The transverse-field Ising model on a triangulated polyhedron with 7 vertices, at Γ = 0.5

With Pauli matrices on 7 sites, H = C − Γ Σ Xᵢ and C = Σ J ZᵢZⱼ over 15 bonds:
J = 1 on 1–2, 1–6, 1–7, 2–3, 2–6, 2–7, 3–4, 3–6, 3–7, 4–5, 4–6, 4–7, 5–6, 5–7, 6–7
Bound the lowest energy E₀.

Bounds are rounded outwards (lower ones down, upper ones up), and the values g(b) are rounded down before they are summed. Errors come from the printed bounds.

C is least, −5, in 14 configurations, such as {1,3,5} down, which frustrates 2–6, 2–7, 4–6, 4–7, 6–7. So −5 − 7×0.5 = −8.5 ≤ E₀ ≤ −5. Give each site half of its bonds' energy, of size at most ½Σ|J|. Xᵢ anticommutes with that, so E₀ ≥ −2×√(0.5² + 1.5²) − 3×√(0.5² + 2²) − 2×√(0.5² + 3²) ≥ −15.430. That ignores frustration. Sharing out only 0.1C, and bounding the rest by C's minimum, E₀ ≥ −0.9×5 − 2×√(0.5² + 0.15²) − 3×√(0.5² + 0.2²) − 2×√(0.5² + 0.3²) ≥ −8.326.

No off-diagonal element is positive, so E₀ ≥ min Hψ/ψ over configurations, for any ψ > 0 (Barta). Take ψ = r^(C/2) with r = 0.67. If flipping site i raises C by 2bᵢ, then Hψ/ψ = Σ g(bᵢ) with g(b) = −b/2 − 0.5×0.67ᵇ, which is at least −3.046 at b = 6, −2.101 at 4, −1.651 at 3, −1.225 at 2, −0.835 at 1, −0.5 at 0, −0.247 at −1, −0.114 at −2, −0.163 at −3, −0.482 at −4, −2.528 at −6. The worst configuration at each value of C:
C | configurations | down spins of the worst | Hψ/ψ
−5 | 14 | {1,3,5} | g(4) + 2g(3) + 4g(0) ≥ −7.403
−3 | 28 | {1,2,4} | g(4) + g(2) + g(1) + 3g(0) + g(−1) ≥ −5.908
−1 | 32 | {2,4} | 2g(4) + g(0) + 2g(−1) + 2g(−2) ≥ −5.424
1 | 28 | {1,3} | g(4) + g(3) + g(0) + 3g(−2) + g(−3) ≥ −4.757
3 | 10 | {6} | g(6) + 2g(−1) + 3g(−2) + g(−4) ≥ −4.364
5 | 4 | {1,2} | g(2) + g(1) + 3g(−2) + g(−3) + g(−4) ≥ −3.047
7 | 6 | {2} | g(4) + g(−1) + g(−2) + g(−3) + 3g(−4) ≥ −4.071
9 | 4 | {1} | g(3) + g(−2) + g(−3) + 4g(−4) ≥ −3.856
15 | 2 | {} | 2g(−3) + 3g(−4) + 2g(−6) ≥ −6.828
So Barta's bound is E₀ ≥ −7.403.

The eigenvector certifies −6.57727 ≤ E₀ ≤ −6.57726. It has mean X ≈ 0.58, and weight ≈ 0.86 on the 14 minima of C. Optimized Barta and Rayleigh bounds, with sizes counted after symmetry, and errors from that upper end relative to the 1.57726 that it gains below −5:
  log ψ ∝ C (1 parameter): −7.395 (52%) and −6.363 (14%)
  a weight per bond (6 parameters): −7.194 (39%) and −6.487 (5.7%)
  + ZᵢZⱼ at distance 2 (10 parameters): −6.730 (9.7%) and −6.560 (1.1%)
  + any function of each bᵢ (19 parameters): −6.597 (1.3%) and −6.5747 (0.16%)
Minimizing ⟨H⟩ subject only to ⟨O†O⟩ ≥ 0 needs no enumeration. It gives −7.248 (43%; 34 moments) with O spanned by 1 and single Paulis, −7.019 (28%; 71 moments) with bond ZZ too and −6.588 (0.68%; 339 moments, 0.2 s) with all bond strings.

The two simple lower bounds at other fields, each retuned, with wC shared out among the sites and the rest bounded by C's minimum:
Γ | w | anticommutation ≥ | r | Barta ≥ | E₀ ≤
0.25 | 0.05 | −6.67 | 0.59 | −6.14 | −5.68
1 | 0.15 | −11.63 | 0.752 | −10.18 | −9.03
3 | 0.45 | −24.88 | 0.875 | −22.78 | −21.91
10 | 1 | −71.70 | 0.9543 | −70.68 | −70.33